Building the Kantorovich potential of three electrons on 8 sites of a kagome lattice

A finite lattice model has three electrons, at most one per site. Along two unit vectors at 60°, the sites are A (2,0), B (1,1), C (0,2), D (1,2), E (2,2), F (1,3), G (0,4), H (1,4):

    A
   B
  C D E
     F
    G H

The softened Coulomb pair energy 500/√(r² + 9) is rounded to w = 158, 144, 139, 125, 118, 109, 107 at squared distances r² = 1, 3, 4, 7, 9, 12, 13. The mean occupations are ρ = A 0.4, B 0.6, C 0.6, D 0.3, E 0.5, F 0.2, G 0.3, H 0.1. A plan is a mixture of configurations (lists of occupied sites) with these means, and V is the least mean repulsion of any plan. No quantum state with these occupations has less.

The pair energies are
    B   C   D   E   F   G   H
A 158 139 144 139 125 109 107
B     158 158 144 139 125 118
C         158 139 144 139 125
D             158 158 144 139
E                 158 139 144
F                     158 158
G                         158

Given any potential u on the sites, call a configuration's repulsion minus its sum of u its net energy. If c is the lowest of the 56 net energies, averaging gives V ≥ c + Σ u_i ρ_i. Start from the Fermi–Amaldi potential, 2/3 of Σ_{j≠i} w_ij ρ_j, rounded: u = A 240, B 236, C 234, D 277, E 240, F 273, G 241, H 254. The lowest is ADH, with c = 390 − 240 − 277 − 254 = −381, so V ≥ −381 + 733.4 = 352.4.

If every lowest configuration has at most k electrons in a set S, but ρ(S) > k, raising u on S by δ gains δ(ρ(S) − k), until a fuller configuration ties. Each step scans many sets for an S with a large gain. It lists the configurations that are lowest, then one that ties with them soonest and its present net energy.
1. S = BCE has ρ = 1.7 but gets none from ADH. ACH has 1 there, at 371 − 240 − 234 − 254 = −357, so δ = 24. Now u = (240, 260, 258, 277, 264, 273, 241, 254), c = −381, V ≥ 393.2.
2. S = ABCDEFG has ρ = 2.9 but gets 2 from ACH, ADH. ACF has 3 there, at 408 − 240 − 258 − 273 = −363, so δ = 18. Now u = (258, 278, 276, 295, 282, 291, 259, 254), c = −417, V ≥ 409.4.
3. S = ABCDE has ρ = 2.4 but gets 2 from ACF, ACH, ADF, ADH. ACE has 3 there, at 417 − 258 − 276 − 282 = −399, so δ = 18. Now u = (276, 296, 294, 313, 300, 291, 259, 254), c = −453, V ≥ 416.6.
4. S = B has ρ = 0.6 but gets none from ACE, ACF, ACH, ADF, ADH. BCE has 1 there, at 441 − 296 − 294 − 300 = −449, so δ = 4. Now u = (276, 300, 294, 313, 300, 291, 259, 254), c = −453, V ≥ 419.
5. S = G has ρ = 0.3 but gets none from ACE, ACF, ACH, ADF, ADH, BCE, BDE. ADG has 1 there, at 397 − 276 − 313 − 259 = −451, so δ = 2. Now u = (276, 300, 294, 313, 300, 291, 261, 254), c = −453, V ≥ 419.6.
6. S = BCDFGH has ρ = 2.1 but gets at most 2 from ACE, ACF, ACH, ADF, ADG, ADH, BCE, BDE, BEG. BDH has 3 there, at 415 − 300 − 313 − 254 = −452, so δ = 1. Now u = (276, 301, 295, 314, 300, 292, 262, 255), c = −455, V ≥ 419.7.

The lowest configurations can now be mixed into ρ, and such a plan attains the bound:
probability | configuration | repulsion | sum of u
0.4 | BCE | 158 + 144 + 139 = 441 | 896
0.2 | ACF | 139 + 125 + 144 = 408 | 863
0.2 | ADG | 144 + 109 + 144 = 397 | 852
0.1 | BDH | 158 + 118 + 139 = 415 | 870
0.1 | BEG | 144 + 125 + 139 = 408 | 863
Hence V = 0.4·441 + 0.2·408 + 0.2·397 + 0.1·415 + 0.1·408 = 419.7, which is 130.28 below the mean field, Σ_{i<j} w_ij ρ_i ρ_j = 549.98. Relative to that 130.28, the gap was 52% initially, 20% after step 1, 2.4% after step 3 and 0.077% after step 5.

An error in the potential leaves the bound valid, at this price:
change | a lowest configuration | change in c | change in Σ u_i ρ_i | loss
u_B + 5 | BCE | −5 | 3 | 2
u_B − 5 | ACF | 0 | −3 | 3
u_E + 5 | BCE | −5 | 2.5 | 2.5
u_E − 5 | ACF | 0 | −2.5 | 2.5
u_D + 5 | ADF | −5 | 1.5 | 3.5
u_D − 5 | ACF | 0 | −1.5 | 1.5
u_F + 5 | ACF | −5 | 1 | 4
u_F − 5 | ACH | 0 | −1 | 1